An exciton in a square quantum well in a magnetic field

An electron and a hole with m_h/m_e = 1.5 lie between hard walls at z = 0 and 0.75. With p their relative momentum in the plane and r their distance, H = ½(p + A)² − 0.3∂²/∂z_e² − 0.2∂²/∂z_h² − 1/r, and A = (−y, x), in effective atomic units. In the continuum, enclose E, the lowest level with L_z = 0 that is even about the midplane, measured from (8/9)π² + 1.

Bounds are rounded outwards (lower ones down, upper ones up), with the costs Δ rounded down, and θ and the lowest K up. Percentages come from the printed bounds, and the one after “at most” is rounded up.

With ρ the distance in the plane, 1/r ≤ 1/ρ, and dropping the diamagnetic term gives the two-dimensional level n = 1/2, E ≥ −2 − 1, the last term being B(L_z − 1)/2.

Subband n is sin(nπz/0.75). The next six pairs of electron and hole subbands of even parity, (2, 2), (1, 3), (3, 1), (2, 4), (3, 3) and (1, 5), cost 3, 16/5, 24/5, 39/5, 8 and 48/5 times (8/9)π² more than the lowest, or at least Δ = 26.3, 28, 42.1, 68.4, 70.1 and 84.2. Hydrogen's ground state and the diamagnetic inequality give ⟨1/r⟩ ≤ √(2⟨K⟩) for the whole kinetic energy K. The ratio of that bound to K's excess over the threshold falls as K grows. So in the higher subbands it is greatest at their lowest K, about 36.1, where it's √72.2/26.3 ≤ θ = 0.33. So 0.67Δ is left after the attraction. Let V(ρ) be the elements of 1/r from the lowest subband, with V₁ the diagonal one. Keeping that subband alone, the planar well of depth V₁ bounds E from above. Completing a square with each higher subband's remaining cost gives the deeper well W = V₁ + ΣV²/(0.67Δ), which bounds it from below. The table shows three of the V. Its W sums five, unrounded, and charges the rest of the variance to the sixth Δ.
ρ | 1/ρ | V₁ | V to (2, 2) | V to (1, 3) | V to (3, 1) | variance of 1/r | W | 0.77/ρ + 0.32 + 0.5ρ²
0.03 | 33.3 | 10.7 | 4.3 | −2.2 | −2.2 | 73 | 13.0 | 26.0
0.05 | 20.0 | 8.72 | 3.0 | −1.6 | −1.6 | 28 | 9.74 | 15.7
0.07 | 14.3 | 7.46 | 2.3 | −1.2 | −1.2 | 14 | 8.01 | 11.3
0.1 | 10.0 | 6.19 | 1.6 | −0.87 | −0.87 | 5.9 | 6.44 | 8.03
0.2 | 5.00 | 3.97 | 0.64 | −0.35 | −0.35 | 0.75 | 4.01 | 4.19
0.3 | 3.33 | 2.92 | 0.31 | −0.17 | −0.17 | 0.16 | 2.92 | 2.93
0.4 | 2.50 | 2.29 | 0.17 | −0.096 | −0.096 | 0.048 | 2.30 | 2.33
0.6 | 1.67 | 1.59 | 0.064 | −0.037 | −0.037 | 0.0069 | 1.60 | 1.78
1 | 1.00 | 0.983 | 0.016 | −0.0095 | −0.0095 | 4.5e-4 | 0.983 | 1.59
The last column is proved to exceed W, so E ≥ −1 − 0.32 − 0.77²/(2·0.5²) ≥ −2.51. The mean squared separation along z is 0.5625·(1/6 − 1/π²) ≈ 0.0368, so far out V₁ ≈ 1/ρ − 0.0184/ρ³.

Fine staircases put V₁'s level between −1.8714 and −1.8648, so E ≤ −1.8648. All the V² add up to the variance of 1/r in the lowest subband, so W's sum can stop after a few terms, with the remainder charged to the next Δ:
terms | next Δ | lower | gap/binding | seconds
0 | 26.3 | −1.9570 | 4.9% | 0.5
1 | 28 | −1.9530 | 4.7% | 0.5
2 | 42.1 | −1.9345 | 3.7% | 0.5
3 | 68.4 | −1.9223 | 3.1% | 0.6
5 | 84.2 | −1.9195 | 2.9% | 0.6
So one subband misses at most 3.0% of the binding energy, which is taken at the upper bound. The staircases' own error is 12% of the last gap.

The one-subband state has ⟨ρ⟩ ≈ 0.599 and ⟨V₁⟩ ≈ 2.23, and ⟨V²⟩/Δ is 0.38/26.3 ≈ 0.014 for (2, 2), 0.11/28 ≈ 0.0039 for (1, 3), 0.11/42.1 ≈ 0.0026 for (3, 1), 0.039/68.4 ≈ 5.7e-4 for (2, 4) and 0.16/70.1 ≈ 0.0023 for (3, 3) (uncertified).

Scaling the width, with each E measured from its own subband:
width | θ | lower | upper | gap/binding
0.225 | 0.096 | −2.36357 | −2.35498 | 0.36%
0.45 | 0.2 | −2.1181 | −2.0949 | 1.1%
0.6 | 0.26 | −2.0053 | −1.9687 | 1.9%
0.75 | 0.33 | −1.9195 | −1.8648 | 2.9%
0.9 | 0.4 | −1.8558 | −1.7768 | 4.4%